Beyond T2 with three-electron density matrices: HPSiPH with Si–P1 at 3.5 Å, (6e, 6o)

The model geometry is C2, with these bond lengths in Å: each Si–P 2.06; P1–H1, P2–H2 1.40. Angles: P1–Si–P2 180°, H1–P1–Si 91°. Dihedral: H1–P1–P2–H2 −92°. From there Si–P1 is set to 3.5 Å, the pieces moving rigidly. H is the Coulomb Hamiltonian of 6 electrons in the 6 natural orbitals of a singlet CASSCF/cc-pVDZ solution, with 20 inner orbitals kept full. This finite model is defined by its integrals in double precision, and its lower bounds say nothing about the continuum.

Orbitals (main atomic weights):
1: on Si; Si 3s 66%, Si 3p 28%
2: π(Si–P2); P2 3p 59%, Si 3p 40%
3, 4: P1 3p
5: π*(Si–P2); Si 3p 59%, P2 3p 41%
6: Si 3p

The determinant Φ with occupations |222000⟩ lies at −971.4075 hartree. E is H's lowest singlet eigenvalue, in millihartree (mEh) from there, and −E will be called the correlation energy. How much of the gap that the two-electron conditions leave do the four three-electron conditions close, and which of them matter?

Energy bounds are rounded outwards (lower ones down, upper ones up). The gaps and percentages that follow come from the printed numbers, except the last sentence's shares, which are rounded to add up to 100%.

⟨H⟩ is linear in the one- and two-electron density matrices (the moments), so its minimum under conditions that every state obeys is a lower bound, here certified in interval arithmetic. The minimizing moments are called the optimum. With annihilators a, occupations n = a†a and their total N, ⟨B†B⟩ ≥ 0 for any linear combination B of monomials aa (D), a†a† (Q) or a†a (G). For aaa (T1) or a†aa (T2), the three-electron terms cancel in ⟨B†B + BB†⟩ ≥ 0. The moments are spin-invariant, and obey the sum rules ⟨X(N − 6)⟩ = ⟨XS_z⟩ = 0 for X = 1 or a†a.

Full CI (175 singlet functions) gives a state Ψ with the leading weights |222000⟩ 0.660, |220200⟩ 0.256, |202020⟩ 0.033, |022002⟩ 0.018, |200220⟩ 0.012, |020202⟩ 0.0076. Another singlet lies only about 3.6 mEh higher, so an optimum may resemble a mixture of states more than Ψ. Ψ proves E ≤ −52.8958 and is numerically exact, so a lower bound's gap to that is its own slack. With two-electron moments alone:
conditions | E ≥ | gap | gap over −E | seconds
DQG | −61.92 | 9.0242 | 17% | 0.1
DQG+T1 | −54.309 | 1.4132 | 2.7% | 0.3
DQG+T1+T2 | −53.146 | 0.2502 | 0.47% | 1.5

T1 and T2 each ask only that a sum of two squares be positive. With three-electron moments as further unknowns, each square can be held positive alone: ⟨B†B⟩ ≥ 0 for B of type aaa (D3) and a†a†a† (Q3), which add up to T1, and a†aa (E3) and a†a†a (F3), which add up to T2. The sum rules, now also with X = a†a†aa, tie the 20 electron triples to the 15 pairs. The unknowns grow from 372 to 3,067, and the new conditions are matrices of these sizes.
operators | size
D3, Q3, spin 1/2 | 70
D3, Q3, spin 3/2 | 20
E3, F3, spin 1/2 | 216
E3, F3, spin 3/2 | 90

Each line below adds some of them to DQG+T1+T2. An eigenvalue is the least value of a condition's mean square over B with coefficients of norm 1, and the last column has those below −10⁻⁵ of the conditions left out, at the optimum found. That optimum is uncertified. Its three-electron moments do not enter ⟨H⟩ and need not be unique, so one violated inequality can sometimes be mended at no cost, even where the whole condition cannot.
added | E ≥ | gap over −E | share of the DQG+T1+T2 gap closed | seconds | eigenvalues
D3 and Q3 | −53.134 | 0.45% | 4.8% | 19 | E3 −0.0058, F3 −0.0073
E3 | −52.9771 | 0.15% | 68% | 23 | D3 −0.00010, Q3 −0.0013, F3 −0.0018
F3 | −52.9889 | 0.18% | 63% | 23 | D3 −0.0011, Q3 −0.00007, E3 −0.0015
E3 and F3 | −52.9240 | 0.053% | 89% | 26 | D3 −0.00005, Q3 −0.00002
all four | −52.9214 | 0.048% | 90% | 28 | –

With D3 and Q3, the optimum violates F3, for example on orbitals 2 [π(Si–P2)] and 3 [P1 3p]. For B = a†₂↑a†₃↑a₂↓, B†B = (1−n₂↑)n₂↓(1−n₃↑) = n₂↓ − n₂↑n₂↓ − n₂↓n₃↑ + n₂↑n₂↓n₃↑ has the mean 0.0001 in Ψ, but −0.0015 in that optimum. T2 lets this pass, because the optimum's ⟨BB†⟩ is about 0.0022, which makes up for it. Imposing this inequality alone gives E ≥ −53.128, closing 2.5% of the gap of that rung.

With E3, the optimum violates F3, for example on orbitals 1 [on Si], 2 [π(Si–P2)], 3, 4 [P1 3p] and 5 [π*(Si–P2)]. Take B₁ = a†₅↑a†₅↓a₃↓, B₂ = a†₂↑a†₂↓a₃↓ and B₃ = a†₃↑a†₄↓a₁↓.
rounded mean of | Ψ | optimum
B₁†B₁ = n₃↓(1−n₅↑)(1−n₅↓) = n₃↓ − n₃↓n₅↑ − n₃↓n₅↓ + n₃↓n₅↑n₅↓ | 0.6815 | 0.6812
B₂†B₂ = (1−n₂↑)(1−n₂↓)n₃↓ | 0.0344 | 0.0344
B₃†B₃ = n₁↓(1−n₃↑)(1−n₄↓) | 0.0014 | 0.0016
B₁†B₂ = n₃↓a†₂↑a†₂↓a₅↓a₅↑ | −0.1530 | −0.1530
B₁†B₃ = a†₃↓a₅↓a₅↑a†₃↑a†₄↓a₁↓ = −a†₃↑a†₃↓a†₄↓a₅↓a₅↑a₁↓ | 0.0001 | 0.0004
B₂†B₃ = a†₃↓a₂↓a₂↑a†₃↑a†₄↓a₁↓ = −a†₃↑a†₃↓a†₄↓a₂↓a₂↑a₁↓ | 0.0000 | −0.0013
For B = 2B₁ + 9B₂ + 5B₃, the last column gives ⟨B†B⟩ = 4×0.6812 + 81×0.0344 + 25×0.0016 − 36×0.1530 + 20×0.0004 − 90×0.0013 = −0.0658, against 0.0414 in Ψ. T2 lets this pass, because the optimum's ⟨BB†⟩ is about 20, which makes up for it. Imposing this 3×3 block alone gains next to nothing.

With F3, the optimum violates E3, for example on orbitals 2 [π(Si–P2)], 3 [P1 3p], 5 [π*(Si–P2)] and 6 [Si 3p]. Take B₁ = a†₃↓a₂↓a₂↑, B₂ = a†₃↓a₅↓a₅↑ and B₃ = a†₃↓a₆↓a₆↑.
rounded mean of | Ψ | optimum
B₁†B₁ = n₂↑n₂↓(1−n₃↓) = n₂↑n₂↓ − n₂↑n₂↓n₃↓ | 0.26863 | 0.26832
B₂†B₂ = (1−n₃↓)n₅↑n₅↓ | 0.01370 | 0.01365
B₃†B₃ = (1−n₃↓)n₆↑n₆↓ | 0.00901 | 0.00903
B₁†B₂ = (1−n₃↓)a†₂↑a†₂↓a₅↓a₅↑ | −0.05871 | −0.05843
B₁†B₃ = (1−n₃↓)a†₂↑a†₂↓a₆↓a₆↑ | −0.00132 | −0.00137
B₂†B₃ = (1−n₃↓)a†₅↑a†₅↓a₆↓a₆↑ | 0.00279 | 0.00377
For B = B₁ + 5B₂ − 2B₃, the last column gives ⟨B†B⟩ = 0.26832 + 25×0.01365 + 4×0.00903 − 10×0.05843 + 4×0.00137 − 20×0.00377 = −0.00853, against 0.00955 in Ψ. T2 lets this pass, because the optimum's ⟨BB†⟩ is about 18, which makes up for it. Imposing this 3×3 block alone gains next to nothing.

The optima can be compared with Ψ. In this selection, n with no arrow counts both spins, and S is an orbital's spin.
rounded mean of | Ψ | all four | DQG+T1+T2 | DQG
n₁ | 1.933 | 1.933 | 1.931 | 1.881
n₂ | 1.904 | 1.904 | 1.902 | 1.857
n₃ | 1.437 | 1.437 | 1.435 | 1.425
n₄ | 0.563 | 0.563 | 0.565 | 0.578
n₅ | 0.100 | 0.101 | 0.103 | 0.136
n₆ | 0.062 | 0.063 | 0.065 | 0.124
a†₄↑a†₄↓a₃↓a₃↑ | −0.445 | −0.445 | −0.441 | −0.357
a†₅↑a†₅↓a₂↓a₂↑ | −0.212 | −0.212 | −0.211 | −0.209
a†₆↑a†₆↓a₁↓a₁↑ | −0.161 | −0.161 | −0.161 | −0.186
S₁·S₄ | −0.005 | −0.005 | −0.006 | −0.033

So −52.9214 ≤ E ≤ −52.8958. The three-electron conditions divide the gap by about 0.2502/0.0256 = 9.8, for 19 times the run time. What is left is the sum of the certificate's squares in Ψ. In the one found, before rounding, E3 holds 50%, F3 holds 46% and the others 4%.